Lehmann's bounds on three ¹A₁ levels of CH₂⁶⁺ (equilateral triangle, R = 1 bohr)

Two electrons move in the continuum around fixed nuclei: C, H(1) and H(2) form an equilateral triangle of side R, where R = 1. In atomic units Ĥ = h₁ + h₂ + 1/r₁₂, with h = −∇²/2 − 6/r_C − 1/r_H(1) − 1/r_H(2). Energies omit the nuclear repulsion, 1/1 + 2·6/1 = 13. The point group is C2v, with C at (0, 0, 0.22), H(1) at (0, 0.50, −0.65) and H(2) at (0, −0.50, −0.65). In the sector ¹A₁ (totally symmetric), the levels are E₀ ≤ E₁ ≤ …, with each multiplet counted once. Enclose the lowest few together.

Energy bounds are rounded outwards (lower ones and ρ down, upper ones up), and certified gaps are rounded up. Heights above E₀ and their percentages come from the printed bounds.

The states of h below −2.6 are counted by the eigenvalues above 1 of its Birman–Schwinger kernel. Expanding that in 1518 Sturmians, with a bound on the rest, shows that eigenvalue number 15 is at most 0.908, so there are only 14: 7×a₁ + 3×b₂ + 3×b₁ + a₂. Gaussian orbitals |i⟩ approximate those, and 7×a₁ + 4×b₂ + 3×b₁ + a₂ more allow for correlation. Bounds on their residuals prove h ≥ Σ eᵢ|i⟩⟨i| − 2.6(1 − P), where P projects on all 29. These are the main ones used below, with their radius about the centre of charge, their mean inverse distance from each kind of centre (which shows where they sit) and their e:

orbital | √⟨r²⟩ | ⟨1/r_C⟩ | ⟨1/r_H(1)⟩ | e
1a₁ | 0.357 | 6.00 | 1.01 | −20.007
2a₁ | 0.814 | 1.52 | 1.54 | −7.343
3a₁ | 1.1 | 1.57 | 0.69 | −5.852
4a₁ | 1.4 | 0.97 | 1.02 | −3.792
5a₁ | 1.7 | 0.79 | 0.74 | −3.341
6a₁ | 1.6 | 0.77 | 0.71 | −3.292
7a₁ | 2.2 | 0.74 | 0.44 | −2.843

Without repulsion a configuration has its bare energy, the sum of its e. A state with an electron outside P is only known to lie above −20.007 − 2.6 = −22.607, a ceiling on every bound from these orbitals. Bazley's projection restores part of the repulsion: by Cauchy–Schwarz, 1/r₁₂ is at least the operator that is (Q r₁₂ Q)⁻¹ on a set Q of configurations and 0 elsewhere, so that replacement lowers every level.

Alone in Q, a configuration is lifted by 1/⟨r₁₂⟩, which is less than its true ⟨1/r₁₂⟩, while the others stay at their bare energies. The lowest few are:

sector | configuration | bare | ⟨r₁₂⟩ | bare + 1/⟨r₁₂⟩ | ⟨1/r₁₂⟩
¹A₁ | (1a₁)² | −20.007 − 20.007 = −40.014 | 0.3649 | −37.27 | 3.75
¹A₁ | 1a₁ 2a₁ | −20.007 − 7.343 = −27.350 | 0.8854 | −26.22 | 1.52
¹A₁ | 1a₁ 3a₁ | −20.007 − 5.852 = −25.859 | 0.9172 | −24.77 | 1.52
¹A₁ | 1a₁ 4a₁ | −20.007 − 3.792 = −23.799 | 1.423 | −23.10 | 0.975
¹A₁ | 1a₁ 5a₁ | −20.007 − 3.341 = −23.348 | 1.620 | −22.73 | 0.779
¹A₁ | 1a₁ 6a₁ | −20.007 − 3.292 = −23.299 | 1.558 | −22.66 | 0.770
¹A₁ | 1a₁ 7a₁ | −20.007 − 2.843 = −22.850 | 1.966 | −22.34 | 0.724

That projection supplies a ρ ≤ Eₙ. Take the lowest n Ritz functions ψ of K correlated Gaussians, with upper bounds λ and residuals r = (Ĥ − λ)ψ. If their matrix of (Ĥ − x)(Ĥ − ρ) has k negative eigenvalues, then at least k levels lie between x and ρ, so Eₙ₋ₖ > x. That is Lehmann's bound. Even with half its kinetic energy, h is certified to stay above −40. So with T the electrons' kinetic energy and any s > 0, Ĥ + c ≥ (T + s)/2 for c = 80 + s/2. Dividing the product by Ĥ + c gives a weighted bound, in which (ρ + c)μ takes the place of ‖r‖² when x is near λ, for a certified μ ≥ 2⟨r|(T + s)⁻¹|r⟩. For comparison, "one by one" estimates the gap from applying that to single functions from the top down, each taking as its ρ the better of the result for the level above and Bazley's bound on it.

¹A₁ has 14·15/2 (a₁⊗a₁) + 7·8/2 (b₂⊗b₂) + 6·7/2 (b₁⊗b₁) + 2·3/2 (a₂⊗a₂) = 157 configurations. With Q made from the lowest orbitals:

orbitals | size of Q | E₀ ≥ | E₁ ≥ | E₂ ≥ | E₃ ≥
1 | 1 | −37.274 | −27.350 | −25.859 | −23.799
2 | 3 | −37.234 | −26.196 | −25.859 | −23.799
3 | 4 | −37.231 | −26.194 | −25.859 | −23.799
4 | 5 | −37.227 | −26.192 | −25.859 | −23.799
6 | 10 | −37.177 | −26.188 | −24.723 | −23.799
9 | 21 | −37.161 | −26.133 | −24.717 | −23.299
14 | 41 | −37.145 | −26.127 | −24.671 | −23.049
21 | 86 | −37.049 | −26.057 | −24.585 | −22.964
29 | 157 | −36.669 | −25.973 | −24.496 | −22.916

Take n = 3, ρ = −22.916, s = 20 and c = 90. In brackets is each Ritz value's gap to its weighted lower bound, with both rounded outwards:

K | λ₀ | λ₁ | λ₂ | seconds
12 | −36.354 (0.901) | −25.629 (10.066) | −24.261 (5.869) | 0.3
24 | −36.403 (0.228) | −25.892 (1.682) | −24.432 (1.654) | 0.6
48 | −36.418 (0.026) | −25.927 (0.208) | −24.450 (0.259) | 1.8
96 | −36.4205 (0.0027) | −25.931 (0.020) | −24.453 (0.034) | 5.5
192 | −36.42074 (0.00028) | −25.9320 (0.0027) | −24.4536 (0.0043) | 21
384 | −36.420761 (0.000032) | −25.93207 (0.00044) | −24.45372 (0.00079) | 97

At K = 384, the certified gaps compare with the estimates from the matrix's diagonal alone:

level | ‖r‖²/(ρ − λ) | unweighted gap | μ(ρ + c)/(ρ − λ) | weighted gap | one by one
E₀ | 6.51/13.504761 ≈ 0.48 | 0.49 | 6.23×10⁻⁶·67.084/13.504761 ≈ 3.1×10⁻⁵ | 0.000032 | 3.8×10⁻⁵
E₁ | 5.39/3.01607 ≈ 1.8 | 3.2 | 1.95×10⁻⁵·67.084/3.01607 ≈ 0.00043 | 0.00044 | 0.00087
E₂ | 7.11/1.53772 ≈ 4.6 | 3.3 | 1.79×10⁻⁵·67.084/1.53772 ≈ 0.00078 | 0.00079 | 0.00078

level | leading configurations (uncertified) | best enclosure | height above E₀
E₀ | (1a₁)² 99% | [−36.420793, −36.420761] | —
E₁ | 1a₁ 2a₁ 97% | [−25.93251, −25.93207] | [10.488251, 10.488723] (±0.0023%)
E₂ | 1a₁ 3a₁ 96% | [−24.45451, −24.45372] | [11.966251, 11.967073] (±0.0034%)